Masses 1 and 4 with charges 3 and 1 in a 3D trap, at coupling 0.2

In the 3D continuum (ħ = 1), with no exchange symmetry imposed,
H = p₁²/2 + p₂²/8 + 3r₁²/2 + r₂²/2 + 0.6/r₁₂.
Bound the lowest energy E.

Final and intermediate bounds are rounded outwards (lower ones down, upper ones up), with their coefficients rounded in the safe direction. Gaps come from the printed bounds.

1. No repulsion. Dropping the positive repulsion leaves independent oscillators, so E ≥ (3/2)(√3 + 1/2) ≥ 3.3480.

2. Tangents. By convexity in r², g/r ≥ 3g/(2d) − gr²/(2d³):
d = 1.4: 0.6/r₁₂ ≥ 0.64285 − 0.219r₁₂²/2
The potential is then at least 0.64285 + Σ Kᵢⱼrᵢ·rⱼ/2, with K = [2.781, 0.219; 0.219, 0.781].

3. A sum of squares. For symmetric B and the mass matrix M, Σ ‖(∇ⱼ + (Br)ⱼ)ψ‖²/(2mⱼ) ≥ 0 says that the kinetic energy plus r·BM⁻¹Br/2 is at least (3/2)Σ Bᵢᵢ/mᵢ. B = [1.66, 0.1; 0.1, 1.74] leaves
K − BM⁻¹B = [0.0229, 0.0095; 0.0095, 0.0141],
which is diagonally dominant, hence nonnegative. Dropping it, E ≥ 0.64285 + (3/2)(1.66 + 1.74/4) ≥ 3.7853.

4. A Gaussian trial state. In exp(−r·Cr/20), ⟨pᵢ²⟩ = 0.15Cᵢᵢ, and each Cartesian component has the covariance 5C⁻¹. A component of rᵢⱼ has the variance σ² = 5(C⁻¹ᵢᵢ + C⁻¹ⱼⱼ − 2C⁻¹ᵢⱼ), and ⟨1/rᵢⱼ⟩ = √(2/π)/σ. Take C = [16, 1; 1, 17], whose leading minors are 16, 271, with C⁻¹ = [17, −1; −1, 16]/271.
Kinetic energy: 0.075(16 + 17/4) = 1.51875
Trap: (15/2)(3·17 + 16)/271 ≤ 1.85425
Repulsion: √(108.4/π)·(0.6/√35) ≤ 0.59575
So E ≤ 1.51875 + 1.85425 + 0.59575 = 127/32 ≤ 3.9688.

Result: 3.7853 ≤ E ≤ 3.9688. The gap is 29.6% of the trial energy's rise above step 1, 0.6208.

Second case. With no exchange symmetry imposed,
H = p₁²/2 + p₂²/8 + 3r₁²/2 + r₂²/2 + 1.5/r₁₂.

1. No repulsion. Dropping the positive repulsion leaves independent oscillators, so E ≥ (3/2)(√3 + 1/2) ≥ 3.348.

2. Tangents. By convexity in r², g/r ≥ 3g/(2d) − gr²/(2d³):
d = 1.5: 1.5/r₁₂ ≥ 1.5 − 0.445r₁₂²/2
The potential is then at least 1.5 + Σ Kᵢⱼrᵢ·rⱼ/2, with K = [2.555, 0.445; 0.445, 0.555].

3. A sum of squares. B = [1.59, 0.23; 0.23, 1.41] leaves
K − BM⁻¹B = [0.013675, −0.001775; −0.001775, 0.005075],
which is diagonally dominant, hence nonnegative. Dropping it, E ≥ 1.5 + (3/2)(1.59 + 1.41/4) ≥ 4.413.

4. A Gaussian trial state. Take C = [16, 3; 3, 13], whose leading minors are 16, 199, with C⁻¹ = [13, −3; −3, 16]/199.
Kinetic energy: 0.075(16 + 13/4) ≤ 1.4438
Trap: (15/2)(3·13 + 16)/199 ≤ 2.0729
Repulsion: √(79.6/π)·(1.5/√35) ≤ 1.2763
So E ≤ 1.4438 + 2.0729 + 1.2763 = 4.793.

Result: 4.413 ≤ E ≤ 4.793. The gap is 26.3% of the trial energy's rise above step 1, 1.445.

Third case. With no exchange symmetry imposed,
H = p₁²/2 + p₂²/8 + 3r₁²/2 + r₂²/2 + 3/r₁₂.

1. No repulsion. As in the last case.

2. Tangents. By convexity in r², g/r ≥ 3g/(2d) − gr²/(2d³):
d = 1.7: 3/r₁₂ ≥ 2.6470 − 0.611r₁₂²/2
The potential is then at least 2.647 + Σ Kᵢⱼrᵢ·rⱼ/2, with K = [2.389, 0.611; 0.611, 0.389].

3. A sum of squares. B = [1.53, 0.34; 0.34, 1.04] leaves
K − BM⁻¹B = [0.0192, 0.0024; 0.0024, 0.003],
which is diagonally dominant, hence nonnegative. Dropping it, E ≥ 2.647 + (3/2)(1.53 + 1.04/4) = 5.332.

4. A Gaussian trial state. Take C = [15, 4; 4, 10], whose leading minors are 15, 134, with C⁻¹ = [10, −4; −4, 15]/134.
Kinetic energy: 0.075(15 + 10/4) = 1.3125
Trap: (15/2)(3·10 + 15)/134 ≤ 2.5187
Repulsion: √(53.6/π)·(3/√33) ≤ 2.1572
So E ≤ 1.3125 + 2.5187 + 2.1572 ≤ 5.989.

Result: 5.332 ≤ E ≤ 5.989. The gap is 24.9% of the trial energy's rise above step 1, 2.641.